10 repelling beads joined by 12 springs

Classical beads a to j move in three dimensions. Each of the springs ab, ag, bc, cd, cj, de, dj, ef, fg, gh, hi, ij has the energy r²/2, and each of the 45 pairs of beads adds 1/r², r being their distance. Springs can cross. Enclose the lowest energy E₀.

Bounds are rounded outwards (lower ones down, upper ones up), the best c down, and energies in other dimensions up. Gaps come from the printed bounds.

For any w > 0, 1/r² ≥ m(w) − wr²/2 with m = √(2w), and equality at w = 2/r⁴. Giving each pair a weight w leaves Σ m(w) plus a quadratic form in the positions, with the matrix Ω = L − L(w), where L is the springs' graph Laplacian and L(w) that of the weights. So Ω ⪰ 0 proves E₀ ≥ Σ m(w).

Equal weights. The degrees are 2, 2, 3, 3, 2, 2, 3, 2, 2, 3, and det(λ − L) = λ(λ³ − 8λ² + 18λ − 10)³. Its lowest nonzero root, 0.8299, must cover the eigenvalue 10w of L(w), so w = 0.08299 and E₀ ≥ 18.33.

Paths. There are 12, 15, 18 pairs at graph distances D = 1, 2, 3. Try w = c/D⁴. By Cauchy–Schwarz a pair's r² is at most D times the sum of r² along a shortest path, so it loads each spring there by c/D³, shared equally among such paths. The loads, divided by c, are
ag bc de fg gh ij: 1 + 3/8 + 5/27 = 1.5602
ab ef hi: 1 + 2/8 + 5/27 = 1.4352
cd cj dj: 1 + 2/8 + 3/27 = 1.3611
Loads up to 1 keep Ω ⪰ 0, so c ≈ 0.6409. The unrounded c gives m ≈ 1.1322, 0.2831, 0.1258 and E₀ ≥ 20.09. Testing Ω directly allows c = 0.7435, for 21.64.

Free weights. E is convex in the Gram matrix of the beads, so its minimum in 9 dimensions is easy to find, and its unrounded distances give the best w, here rounded down.
pairs | D | r | w | m
ab ef hi | 1 | 1.351 | 0.599 | 1.0945
ag fg gh | 1 | 1.406 | 0.511 | 1.0109
bc de ij | 1 | 1.394 | 0.53 | 1.0296
cd cj dj | 1 | 1.306 | 0.687 | 1.1722
ac df hj | 2 | 2.379 | 0.0624 | 0.3533
af ah fh | 2 | 2.342 | 0.0665 | 0.3647
bd bj ce ci di ej | 2 | 2.416 | 0.0587 | 0.3426
bg eg gi | 2 | 2.410 | 0.0593 | 0.3444
ad aj cf ch dh fj | 3 | 2.953 | 0.0263 | 0.2293
ae ai bf bh eh fi | 3 | 2.968 | 0.0257 | 0.2267
be bi ei | 3 | 2.982 | 0.0252 | 0.2245
cg dg gj | 3 | 2.792 | 0.0328 | 0.2561
Ω has the diagonal 0.591, 0.593, 0.831, 0.831, 0.593, 0.591, 1.191, 0.591, 0.593, 0.831, and exact elimination finds only the positive pivots 0.591, 0.320, 0.253, 0.631, 0.299, 0.005, 0.118, 0.005, 0.004. So E₀ ≥ 22.342. Weights of 14 digits (<0.01 s) give 22.353331, and with the best of 150 descents in 3D,
22.353331 ≤ E₀ ≤ 22.353332.

Relative to the upper bound, the gap is 18% with equal weights, 10% with paths, 3.2% with the best c and under 0.0001% with free weights. The relaxed optimum spans 3 dimensions (numerically), with Σx² = 10.3, 8.04, 8.04 along its principal axes. The best energies found in 1D (43.2637) and in 2D (24.9307) obey the same bound.